Bounds on the charge dispersion of a superconducting island with Josephson energy −8 cos φ + 2 cos 2φ − 1.6 cos 3φ

A superconducting island has H = 4(n − g)² + V in units of its charging energy e²/2C, with V = −8 cos φ + 2 cos 2φ − 1.6 cos 3φ. The phase φ has period 2π, and n = −i d/dφ counts Cooper pairs, with no cut-off. The offset charge is g. V has a local minimum of −7.60 at φ = 0; a local maximum of 11.6 at φ = π. Bound the charge dispersion, Δ, which is the ground energy at g = ½ minus that at g = 0.

Bounds, including derived ones, are rounded outwards (lower ones down, upper ones up). Percentages and the relative width of Δ's interval come from the printed numbers, and keep two significant digits.

Gauging g away makes ψ periodic at g = 0 and antiperiodic at g = ½. Let E₀ be the lowest periodic level, and E₊ and E₋ the lowest even and odd antiperiodic ones, so that Δ = min(E₊, E₋) − E₀. In z = cos φ, V = −6.4z³ + 4z² − 3.2z − 2. Each of these states has the sign of a known function G, so μₜ = ∫zᵗ Gψ dφ are moments of a positive measure (Handy and Bessis). Write (H − E)Gh = GR, with primes for d/dz. Then ∫GRψ = 0 for h = zᵗ is their recursion, and their Hankel minors are nonnegative.
For E₀, with G = 1 and μ₀ = 1:
  R = (4z² − 4)h″ + 4zh′ + (−6.4z³ + 4z² − 3.2z − 2 − E)h
  −6.4μₜ₊₃ + 4μₜ₊₂ − 3.2μₜ₊₁ + [2(2t² − 1) − E]μₜ − 4t(t − 1)μₜ₋₂ = 0
  μ₃ = (−10 − 5E − 16μ₁ + 20μ₂)/32
  μ₄ = (−50 − 25E − 40Eμ₁ − 28μ₂)/256
  μ₅ = (−2490 + 35E + 512μ₁ − 200Eμ₁ + 3700μ₂ − 320Eμ₂)/2048
  μ₂μ₄ − μ₃² = (−100 − 100E − 25E² − 320μ₁ − 160Eμ₁ + 200μ₂ + 100Eμ₂ − 256μ₁² + 640μ₁μ₂ − 160Eμ₁μ₂ − 512μ₂²)/1024 ≥ 0
For E₊, with G = cos(φ/2) and μ₀ = 1:
  R = (4z² − 4)h″ + (8z − 4)h′ + (−6.4z³ + 4z² − 3.2z − 1 − E)h
  −6.4μₜ₊₃ + 4μₜ₊₂ − 3.2μₜ₊₁ + [(4t² + 4t − 1) − E]μₜ − 4tμₜ₋₁ − 4t(t − 1)μₜ₋₂ = 0
  μ₃ = (−5 − 5E − 16μ₁ + 20μ₂)/32
  μ₄ = (−185 − 25E + 200μ₁ − 40Eμ₁ − 28μ₂)/256
  μ₅ = (−3325 + 35E − 1048μ₁ − 200Eμ₁ + 6580μ₂ − 320Eμ₂)/2048
  μ₂μ₄ − μ₃² = (−25 − 50E − 25E² − 160μ₁ − 160Eμ₁ − 540μ₂ + 100Eμ₂ − 256μ₁² + 1440μ₁μ₂ − 160Eμ₁μ₂ − 512μ₂²)/1024 ≥ 0
For E₋, with G = sin(φ/2) and μ₀ = 1:
  R = (4z² − 4)h″ + (8z + 4)h′ + (−6.4z³ + 4z² − 3.2z − 1 − E)h
  −6.4μₜ₊₃ + 4μₜ₊₂ − 3.2μₜ₊₁ + [(4t² + 4t − 1) − E]μₜ + 4tμₜ₋₁ − 4t(t − 1)μₜ₋₂ = 0
  μ₃ = (−5 − 5E − 16μ₁ + 20μ₂)/32
  μ₄ = (135 − 25E + 200μ₁ − 40Eμ₁ − 28μ₂)/256
  μ₅ = (−1725 + 35E + 4072μ₁ − 200Eμ₁ + 6580μ₂ − 320Eμ₂)/2048
  μ₂μ₄ − μ₃² = (−25 − 50E − 25E² − 160μ₁ − 160Eμ₁ + 740μ₂ + 100Eμ₂ − 256μ₁² + 1440μ₁μ₂ − 160Eμ₁μ₂ − 512μ₂²)/1024 ≥ 0

An h with R > 0 contradicts this, and so excludes E. For G = 1 and E = −3.816,
  h = z⁷ + 2z⁶ + 7z⁵ + 38z⁴ + 45.5z³ + 88.4z² + 402z + 389.95
  h′ = 7z⁶ + 12z⁵ + 35z⁴ + 152z³ + 136.5z² + 176.8z + 402
  h″ = 42z⁵ + 60z⁴ + 140z³ + 456z² + 273z + 176.8
  R = −6.4z¹⁰ − 8.8z⁹ − 40z⁸ − 23.784z⁷ + 130.032z⁶ + 39.352z⁵ − 103.792z⁴ − 9.932z³ + 24.3344z² − 1.808z + 0.9492
R is positive for −1 < z < 1. As h > 0 too, the local energy E + R/h exceeds E, and E₀ > −3.816 (Barta).
For G = 1 and E = −3.812,
  h = −z⁷ − 2z⁶ − 7z⁵ − 38z⁴ − 45.4z³ − 88.3z² − 401.9z − 389.1
  h′ = −7z⁶ − 12z⁵ − 35z⁴ − 152z³ − 136.2z² − 176.6z − 401.9
  h″ = −42z⁵ − 60z⁴ − 140z³ − 456z² − 272.4z − 176.6
  R = 6.4z¹⁰ + 8.8z⁹ + 40z⁸ + 23.788z⁷ − 130.664z⁶ − 39.564z⁵ + 103.384z⁴ + 8.5352z³ − 19.1196z² − 1.1228z + 1.3508
R is positive for −1 < z < 1, with minimum 0.11 at z ≈ 0.354. Here h < 0, so the local energy E + R/h is below E, and E₀ < −3.812.
For G = cos(φ/2) and E = −3.7855,
  h = z⁷ + 20z⁶ + 20z⁵ + 200z⁴ + 430z³ + 243z² + 2335z + 4052
  h′ = 7z⁶ + 120z⁵ + 100z⁴ + 800z³ + 1290z² + 486z + 2335
  h″ = 42z⁵ + 600z⁴ + 400z³ + 2400z² + 2580z + 486
  R = −6.4z¹⁰ − 124z⁹ − 51.2z⁸ − 1037.2145z⁷ + 1371.71z⁶ + 1332.51z⁵ − 1590.9z⁴ − 332.635z³ + 484.8765z² − 46.2575z + 2.846
R is positive for −1 < z < 1, with minimum 1.7 at z ≈ 0.0512. Also h > 0, so E₊ > −3.7855.
For G = cos(φ/2) and E = −3.781,
  h = −z⁷ − 20z⁶ − 20z⁵ − 200z⁴ − 430z³ − 239z² − 2336z − 4038
  h′ = −7z⁶ − 120z⁵ − 100z⁴ − 800z³ − 1290z² − 478z − 2336
  h″ = −42z⁵ − 600z⁴ − 400z³ − 2400z² − 2580z − 478
  R = 6.4z¹⁰ + 124z⁹ + 51.2z⁸ + 1037.219z⁷ − 1371.62z⁶ − 1358.02z⁵ + 1614.2z⁴ + 228.17z³ − 317.459z² − 30.816z + 26.322
R is positive for −1 < z < 1, with minimum 1.3 at z ≈ 0.384. Here h < 0, so the local energy E + R/h is below E, and E₊ < −3.781.
Together these prove 0.0265 < E₊ − E₀ < 0.035. The table has the best bounds found as more moments are used, each with an exactly checked h. Diagonalization guides the search for E.

moments up to | E₀ | E₊ | E₋ | Δ | seconds
z⁴ | [−5.9, −1.9] | [−5.2, −2.3] | [−1.4, 2.5] | ≤ 3.6 | 0.09
z⁶ | [−4.25, −3.32] | [−4.02, −3.59] | [1.0, 2.33] | ≤ 0.66 | 0.08
z⁸ | [−3.829, −3.799] | [−3.793, −3.775] | [1.826, 1.8377] | [0.006, 0.054] | 0.1
z¹⁰ | [−3.8145, −3.8133] | [−3.78347, −3.78319] | [1.83263, 1.83347] | [0.02983, 0.03131] | 0.1
z¹² | [−3.813923, −3.813889] | [−3.783324, −3.783312] | [1.833076, 1.833110] | [0.030565, 0.030611] | 0.2
z¹⁶ | [−3.81390566, −3.81390564] | [−3.78331734, −3.78331733] | [1.83309462, 1.83309464] | [0.03058830, 0.03058833] | 0.3

The last interval for Δ has a width of 9.8×10⁻⁷ times its midpoint. At g = ½ the ground state is even about φ = 0 in this gauge, and the first excitation energy lies in [5.61641195, 5.61641198].

The same method gives Δ as the capacitance is scaled, with V and the unit of energy kept. The semiclassical estimate is 2ω exp(−S)/√(eπ), where ω is a well's harmonic quantum and S the action under the barrier at ω/2 above the minimum.

factor | Δ | ω | S | estimate | against the nearer bound
0.5 | [0.28966, 0.28992] | 15.18 | 2.045 | 1.34 | 360% above
1 | [0.03058830, 0.03058833] | 10.73 | 3.859 | 0.155 | 410% above
2 | [0.001289204, 0.001289271] | 7.589 | 7.051 | 0.00450 | 250% above
3 | [0.000111993, 0.000112052] | 6.197 | 9.515 | 3.13×10⁻⁴ | 180% above